Order of two Bloch levels at T in an orthorhombic lattice with space group Pnma

A particle in the infinite continuum has H = −∇² + V, with

V = −0.4 C₁ − 0.2 C₂ − 0.2 C₃
C₁ = cos x cos z
C₂ = sin y sin z
C₃ = sin 2x sin y

The coordinates are the phases bᵢ·r of the cell's reciprocal basis, so ∇² = ∂x² + 1.5∂y² + 0.5∂z², with energies in units of ħ²b₁²/2m. Reciprocal vectors G = (h, j, l) have integer entries, and |G|² = h² + 1.5j² + 0.5l².

At Bloch vector k = (0, 1/2, 1/2), sector A is odd under (x, y, z) → (−x + π, y + π, z + π) and (−x, −y, −z). Sector B is odd under (−x + π, y + π, z + π) and (x + π, −y + π, −z + π). Bound their lowest levels, E_A and E_B, and Δ = E_B − E_A.

Bounds are rounded outwards (lower ones down, upper ones up). Percentages, and bounds on Δ for this V, come from the printed numbers.

Term by term V ≥ −(0.4×1 + 0.2×1 + 0.2×1) = −0.8, and subdividing the cell proves V ≥ v = −0.574.

Sector A has symmetrized waves of kinetic energy 0.5, 1.5, 1.5, …, of which 16 are needed.

function | kinetic energy t | mean square
f₁ = sin(y/2 + z/2) | 0.5 | 1/2
f₂ = sin x cos(y/2 + z/2) | 1.5 | 1/4
f₃ = cos x sin(y/2 − z/2) | 1.5 | 1/4
f₄ = sin(y/2 − 3z/2) | 1.5 | 1/2
f₅ = cos x sin(y/2 + 3z/2) | 2.5 | 1/4
f₆ = sin(3y/2 − z/2) | 3.5 | 1/2
f₇ = cos 2x sin(y/2 + z/2) | 4.5 | 1/4
f₈ = sin 2x cos(y/2 − z/2) | 4.5 | 1/4
f₉ = cos x sin(3y/2 + z/2) | 4.5 | 1/4
f₁₀ = sin x cos(3y/2 − z/2) | 4.5 | 1/4
f₁₁ = sin(3y/2 + 3z/2) | 4.5 | 1/2
f₁₂ = cos 2x sin(y/2 − 3z/2) | 5.5 | 1/4
f₁₃ = cos x sin(3y/2 − 3z/2) | 5.5 | 1/4
f₁₄ = sin 2x cos(3y/2 + z/2) | 7.5 | 1/4
f₁₅ = sin 3x cos(y/2 + z/2) | 9.5 | 1/4
f₁₆ = sin 3x cos(3y/2 − z/2) | 12.5 | 1/4

C₁f₁ = (1/2) f₃ + (1/2) f₅
C₂f₁ = (1/4) f₁ − (1/4) f₄ + (1/4) f₆ − (1/4) f₁₁
C₃f₁ = (1/2) f₈ − (1/2) f₁₄
Vf₁ = −0.05 f₁ − 0.2 f₃ + 0.05 f₄ − 0.2 f₅ − 0.05 f₆ − 0.1 f₈ + 0.05 f₁₁ + 0.1 f₁₄
C₁f₃ = (1/4) f₁ + (1/4) f₄ + (1/4) f₇ + (1/4) f₁₂
C₂f₃ = −(1/4) f₃ + (1/4) f₅ − (1/4) f₉ + (1/4) f₁₃
C₃f₃ = (1/4) f₂ − (1/4) f₁₀ + (1/4) f₁₅ − (1/4) f₁₆
Vf₃ = −0.1 f₁ − 0.05 f₂ + 0.05 f₃ − 0.1 f₄ − 0.05 f₅ − 0.1 f₇ + 0.05 f₉ + 0.05 f₁₀ − 0.1 f₁₂ − 0.05 f₁₃ − 0.05 f₁₅ + 0.05 f₁₆

So f₁ has energy θ = 0.5 − 0.05 = 0.45, and squared couplings (after normalization) w₃ = 0.2²/2 = 0.02, w₄ = 0.05² = 0.0025, w₅ = 0.2²/2 = 0.02, w₆ = 0.05² = 0.0025, w₈ = 0.1²/2 = 0.005, w₁₁ = 0.05² = 0.0025 and w₁₄ = 0.1²/2 = 0.005. Orthogonal to f₁ and f₃, H ≥ t + v ≥ 1.5 − 0.574 = 0.926. So E = 0.4118 is a lower bound if the Schur complement of H − E on f₁ and f₃ is nonnegative. Each other function lowers that by at most the product of its couplings over t + v − E, which leaves 1/2 × [[a, b], [b, c]], with
a = 0.0382 − 0.0025/0.5142 − 0.02/1.5142 − 0.0025/2.5142 − 0.0075/3.5142 − 0.005/6.5142 ≥ 0.01623
c = 0.5691 − 0.01125/0.5142 − 0.00125/1.5142 − 0.0075/3.5142 − 0.00625/4.5142 − 0.00125/8.5142 − 0.00125/11.5142 ≥ 0.54262
|b| = |−0.1 + 0.005/0.5142 − 0.005/1.5142| ≤ 0.09358
As a > 0 and ac ≥ b², E_A ≥ 0.4118. From above, f₁ + u f₃ has energy (0.45 − 0.2 u + 0.775 u²)/(1 + 0.5 u²), and u = 0.18 gives E_A ≤ 0.4322.

Sector B starts at t = 0.5, 1.5, 1.5, …, of which 16 are needed.

function | t | mean square
g₁ = cos(y/2 + z/2) | 0.5 | 1/2
g₂ = sin x sin(y/2 + z/2) | 1.5 | 1/4
g₃ = cos x cos(y/2 − z/2) | 1.5 | 1/4
g₄ = cos(y/2 − 3z/2) | 1.5 | 1/2
g₅ = cos x cos(y/2 + 3z/2) | 2.5 | 1/4
g₆ = cos(3y/2 − z/2) | 3.5 | 1/2
g₇ = cos 2x cos(y/2 + z/2) | 4.5 | 1/4
g₈ = sin 2x sin(y/2 − z/2) | 4.5 | 1/4
g₉ = cos x cos(3y/2 + z/2) | 4.5 | 1/4
g₁₀ = sin x sin(3y/2 − z/2) | 4.5 | 1/4
g₁₁ = cos(3y/2 + 3z/2) | 4.5 | 1/2
g₁₂ = cos 2x cos(y/2 − 3z/2) | 5.5 | 1/4
g₁₃ = cos x cos(3y/2 − 3z/2) | 5.5 | 1/4
g₁₄ = sin 2x sin(3y/2 + z/2) | 7.5 | 1/4
g₁₅ = sin 3x sin(y/2 + z/2) | 9.5 | 1/4
g₁₆ = sin 3x sin(3y/2 − z/2) | 12.5 | 1/4

C₁g₁ = (1/2) g₃ + (1/2) g₅
C₂g₁ = −(1/4) g₁ + (1/4) g₄ + (1/4) g₆ − (1/4) g₁₁
C₃g₁ = (1/2) g₈ + (1/2) g₁₄
Vg₁ = 0.05 g₁ − 0.2 g₃ − 0.05 g₄ − 0.2 g₅ − 0.05 g₆ − 0.1 g₈ + 0.05 g₁₁ − 0.1 g₁₄
C₁g₃ = (1/4) g₁ + (1/4) g₄ + (1/4) g₇ + (1/4) g₁₂
C₂g₃ = (1/4) g₃ − (1/4) g₅ − (1/4) g₉ + (1/4) g₁₃
C₃g₃ = (1/4) g₂ + (1/4) g₁₀ + (1/4) g₁₅ + (1/4) g₁₆
Vg₃ = −0.1 g₁ − 0.05 g₂ − 0.05 g₃ − 0.1 g₄ + 0.05 g₅ − 0.1 g₇ + 0.05 g₉ − 0.05 g₁₀ − 0.1 g₁₂ − 0.05 g₁₃ − 0.05 g₁₅ − 0.05 g₁₆

Here θ = 0.5 + 0.05 = 0.55, and w₃ = 0.2²/2 = 0.02, w₄ = 0.05² = 0.0025, w₅ = 0.2²/2 = 0.02, w₆ = 0.05² = 0.0025, w₈ = 0.1²/2 = 0.005, w₁₁ = 0.05² = 0.0025 and w₁₄ = 0.1²/2 = 0.005. Keeping g₁ and g₃, with E = 0.4997 below 1.5 − 0.574:
a = 0.0503 − 0.0025/0.4263 − 0.02/1.4263 − 0.0025/2.4263 − 0.0075/3.4263 − 0.005/6.4263 ≥ 0.02641
c = 0.47515 − 0.01125/0.4263 − 0.00125/1.4263 − 0.0075/3.4263 − 0.00625/4.4263 − 0.00125/8.4263 − 0.00125/11.4263 ≥ 0.44402
|b| = |−0.1 − 0.005/0.4263 + 0.005/1.4263| ≤ 0.10823
As a > 0 and ac ≥ b², E_B ≥ 0.4997. From above, g₁ + u g₃ has energy (0.55 − 0.2 u + 0.725 u²)/(1 + 0.5 u²), and u = 0.22 gives E_B ≤ 0.5284.

So far 0.0675 ≤ Δ ≤ 0.1166, which already puts A lower. Now let P project on a sector's n functions of least kinetic energy, listed above or not. Ritz's upper bound ignores the rest. Schur's lower bound keeps the couplings to them, but lowers V to −0.574 among them. Aronszajn's lowers W = V + 0.574 ≥ 0 to WP(PWP)⁻¹PW, and also bounds the second level, which Temple's inequality needs.

sector | n | Ritz (upper) | Schur | Aronszajn | Temple | (upper − best lower)/splitting | time
A | 1 | 0.450 | 0.391 | 0.396 | 0.329 | 58% | 5 ms
A | 4 | 0.432 | 0.412 | 0.413 | 0.391 | 20% | 5 ms
A | 15 | 0.41793 | 0.41706 | 0.41707 | 0.41210 | 0.92% | 7 ms
A | 35 | 0.4171428 | 0.4171327 | 0.4171328 | 0.4170252 | 0.011% | 10 ms
A | 77 | 0.41713344 | 0.41713323 | 0.41713323 | 0.41712981 | 0.00022% | 23 ms
B | 1 | 0.550 | 0.481 | 0.487 | 0.397 | 67% | 6 ms
B | 4 | 0.523 | 0.506 | 0.507 | 0.482 | 17% | 5 ms
B | 15 | 0.51162 | 0.51073 | 0.51074 | 0.50490 | 0.94% | 7 ms
B | 35 | 0.510819 | 0.510806 | 0.510806 | 0.510656 | 0.014% | 10 ms
B | 77 | 0.51080709 | 0.51080688 | 0.51080688 | 0.51080294 | 0.00022% | 21 ms

Hence 0.09367344 ≤ Δ ≤ 0.09367386, and A is lower. Among all the levels at this k (uncertified), E_A is shared by bands 1 and 2 and E_B is shared by bands 3 and 4.

First-order perturbation theory gives Δ = 0.1. Second order gives 0.45 − 0.0225/1 − 0.02/2 − 0.0025/3 − 0.0075/4 − 0.005/7 ≈ 0.41408 for A, which is provably too low, by about 3.3% of |Δ|. For B it gives 0.55 − 0.0225/1 − 0.02/2 − 0.0025/3 − 0.0075/4 − 0.005/7 ≈ 0.51408, which is provably too high, by about 3.5% of |Δ|.

With λV in place of V, second order predicts Δ ≈ 0.1 λ.

λ | predicted | certified Δ
−1 | −0.100 | [−0.0937, −0.0936]
0.25 | 0.0250 | [0.0248, 0.0249]
0.5 | 0.0500 | [0.0491, 0.0492]
1 | 0.100 | [0.0936, 0.0937]
2 | 0.200 | [0.154, 0.155]
4 | 0.400 | [0.164, 0.165]